Which operators carry a lower bound: 5 electrons in 4 orbitals of FeF(CO)₃

FeF(CO)₃, square planar at the metal. It lies in the yz plane. Bond lengths in Å: C5–O6 1.15. We keep 5 electrons in 4 localized ROHF/6-31G orbitals of the doublet, and freeze the other 72. Filled in the mean field: 1 = πx(C5–O6), 2 = dxy(Fe). Half filled: 3 = d(Fe). Empty: 4 = πx*(C5–O6).

Let a_p and b_p remove an up and a down electron from orbital p, and E_pq = a_p†a_q + b_p†b_q. Then H = Σ h_pq E_pq + ½ Σ (pq|rs) (E_pq E_rs − δ_qr E_ps) is defined by these rounded integrals, with h_pq = h_qp and (pq|rs) = (qp|rs) = (rs|pq). Any others are set to zero. That can drop small repulsion integrals. With that and the rounding, this H is only a model of the active space. Energies are in millihartree.
h11 = −1893, h22 = −2332, h33 = −2334, h44 = −1559, h12 = −4, h14 = −14, h24 = 143
(11|11) = 632, (11|22) = 205, (11|33) = 194, (11|44) = 510, (22|22) = 754, (22|33) = 746, (22|44) = 292, (33|33) = 821, (33|44) = 278, (44|44) = 548
(12|12) = 5, (14|14) = 143, (23|23) = 21, (24|24) = 40, (34|34) = 2
(11|12) = −7, (11|14) = −119, (11|24) = 54, (22|12) = −13, (22|14) = 48, (22|24) = −115, (33|12) = −14, (33|14) = 45, (33|24) = −117, (44|12) = 12, (44|14) = 21, (44|24) = 49
(12|14) = 21, (12|24) = 7, (23|34) = −5

E₀ is the lowest energy of this finite-basis H for N↑ = 3 up and N↓ = 2 down electrons. Write u_p = a_p†a_p and d_p = b_p†b_p for the occupations. ⟨H⟩ is linear in the moments, the expectation values of normal-ordered products, which make up the reduced density matrices (RDMs). As H is real, we can take the state to be real, so that a product and its adjoint have the same moment. Minimizing ⟨H⟩ over all values of the moments that meet a chosen set of necessary conditions is a semidefinite program, and gives a lower bound (the variational 2-RDM method, or bootstrap).

The N-representability conditions that we impose are:
- Sum rules: ⟨(N↑ − 3)X⟩ = ⟨(N↓ − 2)X⟩ = 0, where X is 1, a_p†a_q or b_p†b_q.
- Box bounds: a product of occupations has a moment between 0 and 1, and any other moment is within ±0.5.
- ⟨A†A⟩ ≥ 0 for each single operator A that is a product of one or two creators or annihilators.
- The square O†O has ⟨O†O⟩ ≥ 0 for every real combination O of the operators in a chosen basis, so that their moment matrix ⟨A†B⟩ is positive semidefinite. It has a block for each way of changing N↑ and N↓: a†a (with b†b and 1), a†b, b†a, aa, ba, bb, a†a†, a†b†, b†b†, a, b, a† and b†. Complete blocks give the P (pair), Q (hole pair) and G (particle–hole) conditions.

This H is small enough to diagonalize, so we do that first. To make a trial state, we take the main kets of the exact lowest state, and optimize and round their amplitudes. This trial state, which we don't normalize, gives an upper bound. In its kets, pq creates the singlet pair a_p†b_q† + a_q†b_p†, pp creates a_p†b_p†, and a lone p creates a_p†.
ψ = 200|11 22 3⟩ − 29|22 44 3⟩ − 6|11 44 3⟩ + 6|14 22 3⟩ − 2|11 34 2⟩
Its energy is U ≈ −6750.835, and its correlation energy, counted from its first ket, is 22. The orbitals hold 1.96, 2.00, 1.00 and 0.04 electrons. By the gap we mean U minus the lower bound, and by a gain or loss a rise or fall of the lower bound. We also use E₀ to judge our progress and decide when to stop.

We start with all 137 operators in the basis. The bound is then −6751.155, and the gap is 0.320. Adding the T1 and T2 conditions as well, ⟨O†O + OO†⟩ ≥ 0 for every cubic O, would leave 0.043. The question is which of our operators the bound needs, if we let the gap grow to a limit of about 4.7. Choices are made before rounding, and ties or very near ties are broken arbitrarily. Gains, losses and computed bounds follow from the rounded gaps, so a very small gain or loss shows as zero. Moments, matrix entries, weights and other diagnostics are each rounded from unrounded values, so they can disagree in the last digits, or show as zero when small. Numbers are computed in floating point unless they are called proved. Proved bounds are rounded outwards, and the windows between them come from the printed numbers, as do percentages. By the minimizer we mean the optimal moments, taken near their analytic centre if they aren't unique.

Leaving aside the smallest blocks:
block | operators | gap without it | gap with no other block
a†a | 33 | 44.6 | 20.69
a†b | 16 | 0.983 | 570
b†a | 16 | 0.320 | 1348
aa | 6 | 0.320 | 2063
ba | 16 | 0.320 | 1035
bb | 6 | 0.320 | 2012
a†a† | 6 | 0.389 | 2045
a†b† | 16 | 8.27 | 468
b†b† | 6 | 0.320 | 2012

The dual solution is a certificate: it writes ⟨H⟩ as the bound plus nonnegative terms, such as weighted squares. A term's slack is its value in ψ, so the slacks add up to the gap and show where the bound, or ψ, falls short. In a tight certificate, an operator's square can therefore have a large weight only if the operator nearly annihilates ψ. A certificate's split into squares isn't unique, so squares that we quote in different places can come from different splits.

These are some of the certificate's main squares:
weight | operator | slack
1025 | a1†b1† − 0.14 a4†b1† + 0.14 a4†b4† − 0.12 a1†b4† + … | 0.0004
660 | a2†b4 + 0.21 a2†b2 − 0.16 a4†b4 − 0.04 a2†b1 + … | 0.028
388 | a4†b1† + 0.32 a1†b4† + 0.28 a2†b1† + 0.06 a2†b2† + … | 0.001
321 | d1 + 0.81 d4 + 0.43 b2†b4 − 1.12 + … | 0.242
296 | a2†b1 + 0.25 a1†b2 + 0.07 a1†b1 + 0.05 a2†b2 + … | 0.013
285 | a1†b1 + 0.05 a1†b4 + 0.03 a4†b1 + … | 0.004
To see why a1†b1† and a4†b4† go together, note that a1†b1†|22 44 3⟩ = a4†b4†|11 22 3⟩. These kets have amplitudes −29 and 200 in ψ, so they cancel in a1†b1† + 0.14 a4†b4†. Its square averages to 0.00002 in ψ, against 0.021 for a1†b1† alone.
Since a2†b4 puts an electron into the nearly full dxy(Fe), it nearly annihilates ψ, and its square averages to only 0.0009 there.
Since a4†b1† puts an electron into the nearly full πx(C5–O6), it nearly annihilates ψ, and its square averages to only 0.0009 there.

We first remove the whole of blocks b†a, aa, ba, bb, b†b†, a, b, a† and b†, which leaves a gap of 0.323. We then try removing each operator in turn, and drop a1†a3, a1†a4, a2†a3, a3†a1, a3†a2, u3, a3†a4, a4†a3, b1†b3, b1†b4, d2, b2†b3, b3†b1, b3†b2, d3, b3†b4, b4†b2, b4†b3, a1†b1, a1†b3, a2†b3, a4†b3, a1†a2†, a1†a3†, a1†b3†, a3†b1† and a3†b4†, which add little. That leaves a gap of 0.346. From here we remove one operator at a time. Removing an operator is like adding an infinite ε to its diagonal entry in the moment matrix. As ε grows, the bound falls at the rate Z, the operator's diagonal entry in the certificate's Gram matrix. But Z shrinks as other operators take over, at first over the range r = −Z/(dZ/dε). So Zr is a rough guide to the loss. It is usually too low, and far too low if the others can't take over fully. One extra solve gives Z and r for every operator, from the interior-point solver's Hessian on the central path at a barrier weight of gap/200. The first time, we try every removal by solving again. After that we try the four with the least Zr, five at random, and those that lost least when last tried. We take the one that loses least, and the tables show it with a random sample of the others that we tried.

Next we remove these, with the gap after each: u1 → 0.351; b1†b2 → 0.357.

With 42 operators left, the gap is 0.357. We try 13 removals, and show 5.
operator | Z | r | Zr | loss
b2†b4 | 59 | 0.018 | 1.1 | 140.4
b4†b1 | 0.053 | 0.47 | 0.025 | 0.035
a4†b4 | 38 | 0.0019 | 0.072 | 2.99
a2†a3† | 821 | 0.000003 | 0.002 | 94.7
a2†b3† | 3.4 | 0.0033 | 0.011 | 0.015
We remove a2†b3†, which puts a pair into dxy(Fe) and d(Fe). That makes the constant matter more: its loss rises from 12.58 to 18.52.
The new minimizer has this moment matrix. For A = a3†b2†, B = a2†b3† and C = a4†b3†,
⟨A†A⟩ = 1 − ⟨u3⟩ − ⟨d2⟩ + ⟨u3d2⟩ = 0.00048
⟨A†B⟩ = ⟨a2†b3†b2a3⟩ = −0.00047, ⟨B†B⟩ = 1 − ⟨u2⟩ − ⟨d3⟩ + ⟨u2d3⟩ = 0.0013
⟨A†C⟩ = ⟨a3†b2†b3a4⟩ = 0.0217, ⟨B†C⟩ = −⟨a2†a4⟩ + ⟨d3a2†a4⟩ = 0.003, ⟨C†C⟩ = 1 − ⟨u4⟩ − ⟨d3⟩ + ⟨u4d3⟩ = 0.97
So O = A + 0.4B − 0.02C has ⟨O†O⟩ = −0.00022, against 0.00023 in ψ.

With 41 operators left, the gap is 0.372. We try 14 removals, and show 6.
operator | Z | r | Zr | loss
a1†a2 | 2.1 | 0.010 | 0.021 | 0.046
b2†b4 | 58 | 0.015 | 0.87 | 140.5
b4†b1 | 0.060 | 0.47 | 0.028 | 0.044
a3†a4† | 887 | 0.000003 | 0.003 | 94.9
a2†b4† | 5.1 | 0.0012 | 0.006 | 5.03
a3†b2† | 166 | 0.0024 | 0.40 | 0.095
We remove b4†b1, which moves an electron from πx(C5–O6) to πx*(C5–O6).
The new minimizer has this moment matrix. For A = b2†b1, B = a1†a2, C = a2†a4 and D = b4†b1,
⟨A†A⟩ = ⟨d1⟩ − ⟨d1d2⟩ = 0.001561
⟨A†B⟩ = ⟨a1†b1†b2a2⟩ = 0.00524, ⟨B†B⟩ = ⟨u2⟩ − ⟨u1u2⟩ = 0.02134
⟨A†C⟩ = ⟨a2†b1†b2a4⟩ = 0.00042, ⟨B†C⟩ = 0, ⟨C†C⟩ = ⟨u4⟩ − ⟨u2u4⟩ = 0.0027
⟨A†D⟩ = −⟨d1b2†b4⟩ = −0.0168, ⟨B†D⟩ = ⟨a1†b1†b4a2⟩ = −0.0004, ⟨C†D⟩ = ⟨a2†b1†b4a4⟩ = 0.0013, ⟨D†D⟩ = ⟨d1⟩ − ⟨d1d4⟩ = 0.98
So O = A − 0.24B − 0.2C + 0.02D has ⟨O†O⟩ = −0.000072, against 0.00030 in ψ.

With 40 operators left, the gap is 0.416. We try 12 removals, and show 6.
operator | Z | r | Zr | loss
a1†a2 | 2.0 | 0.010 | 0.020 | 0.035
u2 | 5.5 | 0.0038 | 0.021 | 0.047
a1†a4† | 744 | 0.000003 | 0.002 | 0.081
a2†a3† | 769 | 0.000004 | 0.003 | 95.0
a3†a4† | 814 | 0.000004 | 0.003 | 95.0
a2†b2† | 55 | 0.0039 | 0.21 | 22.25
We remove a1†a2, which moves an electron from dxy(Fe) to πx(C5–O6).
The new minimizer has this moment matrix. For A = b2†b1 and B = a1†a2,
⟨A†A⟩ = ⟨d1⟩ − ⟨d1d2⟩ = 0.00075
⟨A†B⟩ = ⟨a1†b1†b2a2⟩ = 0.0054, ⟨B†B⟩ = ⟨u2⟩ − ⟨u1u2⟩ = 0.021
So O = A − 0.2B has ⟨O†O⟩ = −0.00057, against 0.00023 in ψ.

With 39 operators left, the gap is 0.451. We try 11 removals, and show 8.
operator | Z | r | Zr | loss
a2†a1 | 1.5 | 0.0035 | 0.005 | 0.195
u2 | 5.4 | 0.0045 | 0.024 | 0.061
a4†a1 | 0.083 | 0.62 | 0.051 | 0.063
a4†a2 | 0.12 | 0.53 | 0.064 | 0.104
a1†a4† | 701 | 0.000004 | 0.003 | 0.117
a2†a3† | 728 | 0.000004 | 0.003 | 95.3
a2†b1† | 17 | 0.0028 | 0.048 | 21.11
a3†b2† | 178 | 0.0035 | 0.62 | 0.173
We remove u2, which counts the up electrons in dxy(Fe).
The new minimizer has ⟨d4⟩ = 0.023964 (0.0224 in ψ), ⟨u2⟩ = 0.99805, ⟨d1⟩ = 0.976623, ⟨u2d1⟩ = 0.97504, ⟨u2d4⟩ = 0.02233 and ⟨d1d4⟩ = 0.00059. For O = d1 + d4 + 0.6 u2 − 1.6,
⟨O†O⟩ = ⟨d1⟩ + ⟨d4⟩ + 0.36⟨u2⟩ + 2.56 + 2⟨d1d4⟩ + 1.2⟨u2d1⟩ − 3.2⟨d1⟩ + 1.2⟨u2d4⟩ − 3.2⟨d4⟩ − 1.92⟨u2⟩ = 3.91989 (diagonal) − 3.92011 (cross terms) = −0.00022, against 0.00024 in ψ.

With 38 operators left, the gap is 0.512. We try 10 removals, and show 8.
operator | Z | r | Zr | loss
a4†a1 | 0.063 | 0.63 | 0.040 | 0.043
a4†a2 | 0.13 | 0.56 | 0.073 | 0.121
d4 | 214 | 0.012 | 2.6 | 72.6
a1†a4† | 755 | 0.000004 | 0.003 | 0.108
a2†a3† | 780 | 0.000004 | 0.003 | 95.6
a3†a4† | 828 | 0.000004 | 0.003 | 95.6
a3†b2† | 198 | 0.0050 | 1.0 | 0.358
a4†b3† | 0.12 | 4.3 | 0.52 | 0.358
We remove a4†a1, which moves an electron from πx(C5–O6) to πx*(C5–O6).

With 37 operators left, the gap is 0.555. We try 8 removals, and show 7.
operator | Z | r | Zr | loss
a4†a2 | 0.13 | 0.55 | 0.072 | 0.124
a1†a4† | 605 | 0.000006 | 0.004 | 0.165
a2†a3† | 637 | 0.000006 | 0.004 | 145.0
a2†a4† | 614 | 0.000006 | 0.004 | 0.165
a3†a4† | 635 | 0.000006 | 0.004 | 145.0
a1†b4† | 404 | 0.064 | 26 | 304
a3†b2† | 196 | 0.0046 | 0.90 | 0.386
We remove a4†a2, which moves an electron from dxy(Fe) to πx*(C5–O6).
The new minimizer has ⟨b1†b4⟩ = 0.0263 (0.0251 in ψ; coefficient −28 in ⟨H⟩, counting every term with this moment) and ⟨a2†b2†b4a4⟩ = −0.042 (−0.029 in ψ; coefficient 80 in ⟨H⟩). For A = b2†b1, B = b2†b4, C = a4†a2 and D = 1,
⟨A†A⟩ = ⟨d1⟩ − ⟨d1d2⟩ = 0.00148
⟨A†B⟩ = ⟨b1†b4⟩ − ⟨d2b1†b4⟩ = 0.00178, ⟨B†B⟩ = ⟨d4⟩ − ⟨d2d4⟩ = 0.00410
⟨A†C⟩ = ⟨a2†b2†b1a4⟩ = 0.0013, ⟨B†C⟩ = ⟨a2†b2†b4a4⟩ = −0.0423, ⟨C†C⟩ = ⟨u2⟩ − ⟨u2u4⟩ = 0.97
⟨A†D⟩ = ⟨b1†b2⟩ = 0.0007, ⟨B†D⟩ = ⟨b2†b4⟩ = 0.0192, ⟨C†D⟩ = ⟨a2†a4⟩ = 0.00, ⟨D†D⟩ = 1
So O = A − 0.9B − 0.04C + 0.02D has ⟨O†O⟩ = −0.00026, against 0.0013 in ψ.

With 36 operators left, the gap is 0.679. We try 13 removals, and show 7.
operator | Z | r | Zr | loss
a2†a4 | 37 | 0.0056 | 0.21 | 4.04
a2†b2 | 65 | 0.0041 | 0.27 | 21.38
a1†a4† | 618 | 0.000007 | 0.004 | 0.187
a2†a3† | 649 | 0.000007 | 0.005 | 145.0
a1†b4† | 398 | 0.057 | 23 | 304
a3†b2† | 189 | 0.0041 | 0.77 | 0.388
a4†b3† | 0.12 | 3.7 | 0.44 | 0.388
We remove a1†a4†, which puts a pair into πx(C5–O6) and πx*(C5–O6).
The new minimizer has ⟨u4⟩ = 0.028 (0.022 in ψ) and ⟨u4a1†a2⟩ = −0.004 (0.000 in ψ; coefficient 24 in ⟨H⟩). For A = a1†a4† and B = a2†a4†,
⟨A†A⟩ = 1 − ⟨u1⟩ − ⟨u4⟩ + ⟨u1u4⟩ = 0
⟨A†B⟩ = −⟨a1†a2⟩ + ⟨u4a1†a2⟩ = −0.0053, ⟨B†B⟩ = 1 − ⟨u2⟩ − ⟨u4⟩ + ⟨u2u4⟩ = 0
So O = A + B has ⟨O†O⟩ = −0.011, against 0 in ψ.

Next we remove these, with the gap after each: a2†a4† → 0.866; a3†b2† → 1.240; a4†b3† → 1.240.

With 32 operators left, the gap is 1.240. We try 13 removals, and show 5.
operator | Z | r | Zr | loss
1 | 428 | 0.034 | 15 | 206.7
a2†a1 | 26 | 0.0080 | 0.21 | 29.6
a1†b2 | 23 | 0.012 | 0.28 | 0.336
a4†b1 | 3.7 | 0.27 | 1.0 | 1.297
a2†b4† | 16 | 0.0017 | 0.027 | 5.32
We remove a1†b2, which moves an electron from dxy(Fe) to πx(C5–O6) and flips its spin.
The new minimizer has ⟨d1⟩ = 0.972 (0.979 in ψ) and ⟨a1†b1†b2a2⟩ = 0.008 (0.004 in ψ; coefficient 10 in ⟨H⟩). For A = a2†b1 and B = a1†b2,
⟨A†A⟩ = ⟨d1⟩ − ⟨u2d1⟩ = 0.0003
⟨A†B⟩ = −⟨a1†b1†b2a2⟩ = −0.0082, ⟨B†B⟩ = ⟨d2⟩ − ⟨u1d2⟩ = 0.022
So O = A + 0.3B has ⟨O†O⟩ = −0.0026, against 0.00026 in ψ.

With 31 operators left, the gap is 1.576. We try 12 removals, and show 6.
operator | Z | r | Zr | loss
a2†a4 | 45 | 0.010 | 0.45 | 4.35
a2†b1 | 72 | 0.0015 | 0.11 | 0.100
a3†b1 | 62 | 0.00038 | 0.024 | 22.81
a4†b1 | 3.9 | 0.52 | 2.0 | 1.79
a2†b1† | 5.1 | 0.0053 | 0.027 | 21.03
a4†b2† | 12 | 0.0069 | 0.083 | 29.4
We remove a2†b1, which moves an electron from πx(C5–O6) to dxy(Fe) and flips its spin.
The new minimizer has ⟨d1⟩ = 0.971 (0.979 in ψ) and ⟨a2†b2†b4a4⟩ = −0.058 (−0.029 in ψ; coefficient 80 in ⟨H⟩). For A = a2†b1, B = a2†b4 and C = a4†b2,
⟨A†A⟩ = ⟨d1⟩ − ⟨u2d1⟩ = 0
⟨A†B⟩ = ⟨b1†b4⟩ − ⟨u2b1†b4⟩ = 0.0008, ⟨B†B⟩ = ⟨d4⟩ − ⟨u2d4⟩ = 0.0035
⟨A†C⟩ = −⟨a2†b2†b1a4⟩ = −0.002, ⟨B†C⟩ = −⟨a2†b2†b4a4⟩ = 0.058, ⟨C†C⟩ = ⟨d2⟩ − ⟨u4d2⟩ = 0.97
So O = A − B + 0.06C has ⟨O†O⟩ = −0.0018, against 0.0017 in ψ.

With 30 operators left, the gap is 1.676. We try 14 removals, and show 8.
operator | Z | r | Zr | loss
a1†b4 | 145 | 0.017 | 2.5 | 22.64
a2†b4 | 534 | 0.0039 | 2.1 | 31.6
a4†b1 | 3.4 | 0.36 | 1.2 | 1.71
a4†b2 | 2.6 | 0.65 | 1.7 | 8.06
a4†b4 | 25 | 0.0037 | 0.093 | 24.78
a2†a3† | 876 | 0.000014 | 0.012 | 145.0
a2†b4† | 54 | 0.0064 | 0.35 | 65.1
a4†b4† | 18 | 1.3 | 23 | 46.7
We remove a4†b1, which moves an electron from πx(C5–O6) to πx*(C5–O6) and flips its spin.
The new minimizer has ⟨a1†b2†b4a4⟩ = 0.12 (0.00 in ψ; coefficient 0 in ⟨H⟩). For A = a1†b4, B = a4†b1 and C = a4†b2,
⟨A†A⟩ = ⟨d4⟩ − ⟨u1d4⟩ = 0.017
⟨A†B⟩ = −⟨a1†b1†b4a4⟩ = 0.152, ⟨B†B⟩ = ⟨d1⟩ − ⟨u4d1⟩ = 0.97
⟨A†C⟩ = −⟨a1†b2†b4a4⟩ = −0.12, ⟨B†C⟩ = ⟨b1†b2⟩ − ⟨u4b1†b2⟩ = 0.00, ⟨C†C⟩ = ⟨d2⟩ − ⟨u4d2⟩ = 0.97
So O = A − 0.2B + 0.1C has ⟨O†O⟩ = −0.019, against 0.013 in ψ.

Every removal that we try now would take the gap past our limit, so we stop. A check of all the removals shows that the cheapest, of a2†a4, would raise it to 9.90. We end with these 29 operators, for which the bound is −6754.23 and the gap is 3.39:
Block a†a: 1, a2†a1, a2†a4, u4, d1, b2†b1, b2†b4, d4
Block a†b: all but a1†b1, a1†b2, a1†b3, a2†b1, a2†b3, a4†b1 and a4†b3
Block a†a†: a2†a3†, a3†a4†
Block a†b†: all but a1†b3†, a2†b3†, a3†b1†, a3†b2†, a3†b4† and a4†b3†

Losses don't add. Two operators that can stand in for each other lose more together than the sum, and two that need each other lose less. We try a random 40 of the 283 pairs that share an orbital or a block. These are the three that lose most relative to the sum, the two that lose least, and three more at random:
A | B | without A | without B | without both
1 | u4 | 229.4 | 80.3 | 236.9
a2†a1 | u4 | 28.8 | 80.3 | 84.5
b2†b1 | a1†b2† | 29.9 | 35.1 | 72.2
b2†b4 | a3†b4 | 148.0 | 82.5 | 276.4
b2†b4 | a4†b2† | 148.0 | 29.9 | 178.0
a1†b4 | a3†a4† | 20.97 | 145.0 | 165.9
a3†b1 | a2†b1† | 22.96 | 46.9 | 48.0
a1†b2† | a2†b1† | 35.1 | 46.9 | 87.6

For comparison, a greedy search upwards from an empty basis picks these, with the gap after each: a1†b1†, a1†b4† and a4†b1† → 1555; a1†b2† and a2†b1† → 1162; a4†b4† → 1015; a2†b4† → 907; a4†b2† → 759; a2†b2† → 702; u4, b2†b4 and d3 → 519; u1 and a2†a4 → 380; d2 → 176.4; a3†b3† → 143.5; a1†a4 → 115.9; b1†b2 → 89.1; b1†b4 → 65.2; a2†a1 → 51.3; a2†b3† and a3†b2† → 30.5; a3†b4† → 20.20; a4†b3† → 13.37; d1 → 9.98; a4†a2 → 6.02; b4†b2 → 4.87; a2†b4 and a4†b2 → 3.19.

For a proof in whole numbers, we take the conditions that we chose, and leave out operators or split blocks wherever that loses little. We then search for whole numbers near their sum-of-squares certificate for 10⟨H⟩, by lattice reduction and simulated annealing. Each Gram matrix Z below is given by its lower triangle. It is positive semidefinite, since in Gaussian elimination every pivot is positive, and so Σ Z_AB ⟨A†B⟩ ≥ 0.

1: 4881
d1: −4847 4814
d4: −2928 2905 2019
u4: −2335 2323 1115 1468
a2†a4: −1885 1875 1105 917 767
b2†b4: −1466 1450 942 638 536 510
a2†a1: 98 −88 −339 260 40 −147 395
b2†b1: −175 174 260 −139 87 40 −134 210
Pivots: 4881, 0.76, 254, 37, 16, 12, 7.4, 1.8

a2†b4: 5665
a3†b3: 50 1164
a1†b4: −69 0 348
a4†b4: −527 −20 230 284
a2†b2: 935 −210 0 −54 209
a4†b2: −354 50 33 51 −68 27
Pivots: 5665, 1164, 347, 91, 7.7, 0.03

a3†b4: 5608
a3†b2: 1018 260
a3†b1: −230 54 216
Pivots: 5608, 75, 85

a2†a3†: 18788
a3†a4†: 1450 13023
Pivots: 18788, 12911

a1†b1†: 10095
a4†b1†: −1640 3251
a1†b4†: −1410 1430 2991
a3†b3†: 0 0 0 1512
a2†b4†: 210 0 530 −50 599
a2†b2†: 50 70 70 210 −63 428
a2†b1†: 158 −165 210 0 260 −44 296
a4†b2†: 210 345 0 −50 −190 −48 −17 285
a1†b2†: 16 210 692 0 217 10 184 30 258
a4†b4†: 1430 −10 −10 20 28 46 0 55 33 228
Pivots: 10095, 2985, 2311, 1512, 464, 385, 172, 110, 22, 0.006

Single squares, with |O|² = O†O: 13095|a1†a3†|²
Sum rules: (N↑ − 3)(8194 + 1389 u1 − 280 a1†a2 + 900 a1†a4 + 1006 u2 + 660 a2†a4 − 12544 u3 + 2281 u4 − 2926 d1 − 172 b1†b2 + 440 b1†b4 + 2641 d2 − 304 b2†b4 + 2780 d3 + 3306 d4) + (N↓ − 2)(−11162 − 849 u1 − 280 a1†a2 + 900 a1†a4 + 4680 u2 − 2340 a2†a4 + 5082 u3 − 1550 d1 − 280 b1†b2 + 900 b1†b4 + 3760 d2 − 2240 b2†b4 + 3490 d3 − 730 d4)
Subtract the averages of all these from 10⟨H⟩. For example, these coefficients of 10⟨H⟩ split as follows:
⟨b2†b4⟩: 2860 = −2932 (a†a) + 4008 (a†b) − 1368 (a†b†) + 3152 (sum rules)
⟨u1b1†b4⟩: −2380 = −2820 (a†b†) + 440 (sum rules)
⟨d1a1†a4⟩: −2380 = −3280 (a†b†) + 900 (sum rules)
⟨d2a1†a4⟩: 960 = 60 (a†b†) + 900 (sum rules)
⟨a1†b1†b4a4⟩: 2860 = 2860 (a†b†)
The remainder is −67472 − 31⟨u2⟩ − 40⟨u3⟩ + 9⟨u1d3⟩ − 3⟨u3d2⟩ + 129⟨u4d1⟩ + 21⟨u4d2⟩ + 140⟨d1d4⟩, which by the box bounds is at least −67546.
So E₀ ≥ −67546/10. The computed bound was −6754.23, so this shorter proof gives up 0.37.

With the trial state, we have proved −6754.60 ≤ E₀ ≤ −6750.83, a window of 3.77, or 17% of ψ's correlation energy. Our earlier diagonalization gave E₀ ≈ −6750.88, so the lower bound is off by 3.72 and the upper by 0.05.